Ising model on the breathing kagome lattice, with J₁, J₂, J₃ and J₄′

The infinite breathing kagome lattice has sites (0,0), (2,0), (0,2), repeated with periods (5,0) and (0,5), with metric R² = x² + xy + y². Each site has a spin σ = ±1, and H = Σ J σᵢσⱼ, counting each pair once, with couplings labelled by symmetry class.

class | R² | example | pairs per site
1 | 4 | (0,0) to (2,0) | 1
2 | 9 | (−3,0) to (0,0) | 1
3 | 19 | (−3,0) to (0,2) | 2
4′ | 25 | (0,2) to (5,2) | 1

Bound the ground-state energy per site, E₀, for (J₁, J₂, J₃, J₄′) = (10, −2, −2, −3), (6, 2, 2, 1), (5, 2, −1, 5), (−4, 1, 2, 4) and (3, 2, −1, −1).

With spatial averages C = ⟨σᵢσⱼ⟩, the energy per site is E = J₁C₁ + J₂C₂ + 2J₃C₃ + J₄′C₄′. An inequality that holds in every state of a small cluster can be averaged over all the cluster's symmetry images. That makes it a linear constraint on these moments in any configuration, periodic or not. Below, a, b, c, … are the values on a cluster's sites, in order, and brackets give the classes of their pairs. Each step adds a constraint that the last optimum violates, and minimizes E again. The steps were picked from a wider search, with the final certificate known.

For (10, −2, −2, −3), E = 10C₁ − 2C₂ − 4C₃ − 3C₄′. Term by term, E ≥ −19 at the moments (C₁, C₂, C₃, C₄′) = (−1, 1, 1, 1).
On the equilateral triangle a (0,0), b (2,0), c (0,2) [all pairs in class 1], ⟨(a+b+c)²⟩ = 3 + 6C₁ ≥ 1, as the sum is odd, so L₁ = 1 + 3C₁ ≥ 0. It was −2 at the last optimum; now linear programming gives E ≥ −37/3 at (−1/3, 1, 1, 1).
On the triangle a (0,0), b (−5,2), c (0,2) [ac in class 1; ab in 3; bc in 4′], (a−b+c)² ≥ 1 gives L₂ = 1 + C₁ − C₃ − C₄′ ≥ 0. It was −4/3; now E ≥ −25/3 at (−1/3, 1, 1, −1/3).
On (−3,0), (0,0), (0,2) [bc in 1; ab in 2; ac in 3], (b+c−a)² ≥ 1 gives L₃ = 1 + C₁ − C₂ − C₃ ≥ 0. It was −4/3; now E ≥ −7 at (−1/3, 1, −1/3, 1).
On (2,0), (5,0), (0,5) [ab in 2; ac in 3; bc in 4′], (a−b+c)² ≥ 1 gives L₄ = 1 − C₂ + C₃ − C₄′ ≥ 0. It was −4/3; now E ≥ −59/9 at (−1/3, 5/9, 1/9, 5/9).
The certificate is E + 59/9 = (17/9)L₁ + (8/3)L₂ + (5/3)L₃ + (1/3)L₄, in which no term is negative. From above, a search of periodic cells suggests σ = −1 only where x − y ≡ 0, 2, 3, 7, 8, 10, 13, 20, 27 mod 30 (18-site cell). Per cell 12 of 18, 4 of 18, 16 of 36 and 4 of 18 pairs are antiparallel, which matches the optimum, so E₀ = −59/9.
Relative to the ordering energy (a uniformly random configuration’s energy minus this one’s), 59/9, the gap went 190%, 88%, 27%, 6.8%, 0, and dropping one constraint reopens it to 58% (L₁), 47% (L₂), 27% (L₃) or 6.8% (L₄). For general couplings the multipliers are (3J₁ + J₂ + 4J₃ + J₄′)/9 on L₁, (J₂ − 2J₃ − 2J₄′)/3 on L₂, (J₄′ − 2J₂ − 2J₃)/3 on L₃ and (2J₃ − J₂ − J₄′)/3 on L₄. Varying J₃ alone, the proof holds for −5/2 ≤ J₃ ≤ 1/2. Below −5/2 the structure is beaten by σ = −1 only where x − y ≡ 0, 7, 8 mod 15 (9-site cell), with moments (−1/3, −1/3, 1, −1/3). Above 1/2 it is beaten by σ = −1 only where x + y ≡ 0 mod 5 (3-site cell), with moments (−1/3, −1/3, −1/3, 1).

For (6, 2, 2, 1), E = 6C₁ + 2C₂ + 4C₃ + C₄′. With L₁ to L₄, E ≥ −9 at (−1/3, −1, −1, −1).
On (5,0), (0,2), (2,5) [all pairs in class 3], (a+b+c)² ≥ 1 gives L₅ = 1 + 3C₃ ≥ 0. It was −2; now E ≥ −19/3 at (−1/3, −1, −1/3, −1).
On (0,−3), (−3,0), (0,0) [all pairs in class 2], (a+b+c)² ≥ 1 gives L₆ = 1 + 3C₂ ≥ 0. It was −2; now E ≥ −5 at (−1/3, −1/3, −1/3, −1).
On the sites of L₄, (a+b+c)² ≥ 1 gives L₇ = 1 + C₂ + C₃ + C₄′ ≥ 0. It was −2/3; now E ≥ −13/3 at (−1/3, −1/3, −1/3, −1/3).
On a (2,0), b (5,0), c (0,2), d (5,2), e (0,5) [ac, bd in 1; ab, ce in 2; ad, ae, bc, de in 3; be, cd in 4′], ⟨(a+b+c+d+e)²⟩ = 5 + 4C₁ + 4C₂ + 8C₃ + 4C₄′ ≥ 1, so L₈ = 1 + C₁ + C₂ + 2C₃ + C₄′ ≥ 0. It was −2/3; now E ≥ −11/3 at (−1/3, −1/3, −1/3, 1/3).
The certificate is E + 11/3 = (5/3)L₁ + (2/3)L₅ + (1/3)L₆ + L₈. Take σ = −1 only where 2x + y ≡ 2, 4, 7 mod 10 (6-site cell). Per cell 4 of 6, 4 of 6, 8 of 12 and 2 of 6 pairs are antiparallel, which matches the optimum, so E₀ = −11/3.
Relative to the ordering energy, 11/3, the gap went 145%, 73%, 36%, 18%, 0, and dropping one constraint reopens it to 73% (L₁), 12% (L₅), 18% (L₆) or 18% (L₈). For general couplings the multipliers are (J₁ − J₄′)/3 on L₁, (2J₃ − 2J₄′)/3 on L₅, (J₂ − J₄′)/3 on L₆ and J₄′ on L₈. Varying J₂ alone, the proof holds for J₂ ≥ 1. Below 1 the structure is beaten by σ = −1 only where x − y ≡ 0, 2, 5, 8, 12, 17 mod 20 (12-site cell), with moments (−1/3, 1/3, −1/3, −1/3).

For (5, 2, −1, 5), E = 5C₁ + 2C₂ − 2C₃ + 5C₄′. With L₁ to L₈, E ≥ −28/3 at (−1/3, −1/3, 1, −1).
On the sites of L₂, (b+c−a)² ≥ 1 gives L₉ = 1 − C₁ − C₃ + C₄′ ≥ 0. It was −2/3; now E ≥ −8 at (−1/3, −1/3, 1/3, −1).
The certificate is E + 8 = (7/3)L₁ + (2/3)L₆ + 2L₉ + 3(1 + C₄′). Take σ = −1 only at (5,−3), (−3,0), (0,0), (2,0), (5,2), (0,5), with periods (10,0), (0,10) (12-site cell). Per cell 8 of 12, 8 of 12, 8 of 24 and 12 of 12 pairs are antiparallel, which matches the optimum, so E₀ = −8.
Relative to the ordering energy, 8, the gap went 17%, 0, and dropping one constraint reopens it to 33% (L₁), 4.2% (L₆) or 17% (L₉). As C₃ = 1/3 − (1/3)L₁ − L₉ + (1 + C₄′), any configuration within ε of E₀ has 1/3 − (1/2)ε ≤ C₃ ≤ 1/3 + (1/3)ε.

For (−4, 1, 2, 4), E = −4C₁ + C₂ + 4C₃ + 4C₄′. With L₁ to L₉, E ≥ −7 at (1, −1/3, −1/3, −1/3).
The certificate is E + 7 = 2L₅ + L₇ + 3L₉ + (1 − C₁). Take σ = −1 only where y ≡ 0 mod 2 (6-site cell). Per cell 0 of 6, 4 of 6, 8 of 12 and 4 of 6 pairs are antiparallel, which matches the optimum, so E₀ = −7.
Relative to the ordering energy, 7, dropping one constraint reopens the gap to 57% (L₅) or 29% (L₉). Dropping just L₇ costs nothing. The simpler choice of σ = −1 only where x + y ≡ 0 mod 5 (3-site cell) has moments (−1/3, −1/3, −1/3, 1), so the certificate's nonzero terms are L₇ = 4/3, L₉ = 8/3 and 1 − C₁ = 4/3, and it lies 4/3 + 3·(8/3) + 4/3 = 32/3 above the lower bound.

For (3, 2, −1, −1), E = 3C₁ + 2C₂ − 2C₃ − C₄′. With L₁ to L₉, E ≥ −10/3 at (−1/3, −1/3, 1, −1/3).
The certificate is E + 10/3 = (2/3)L₁ + L₂ + (2/3)L₆ + (1 − C₃). Take σ = −1 only where x − y ≡ 0, 7, 8 mod 15 (9-site cell). Per cell 6 of 9, 6 of 9, 0 of 18 and 6 of 9 pairs are antiparallel, which matches the optimum, so E₀ = −10/3.
Relative to the ordering energy, 10/3, dropping one constraint reopens the gap to 20% (L₁), 40% (L₂) or 40% (L₆). The simpler choice of σ = −1 only where x + y ≡ 0 mod 5 (3-site cell) has moments (−1/3, −1/3, −1/3, 1), so the certificate's nonzero term is 1 − C₃ = 4/3, and it lies 4/3 above the lower bound.

The searches whose results were kept took 0.3 s.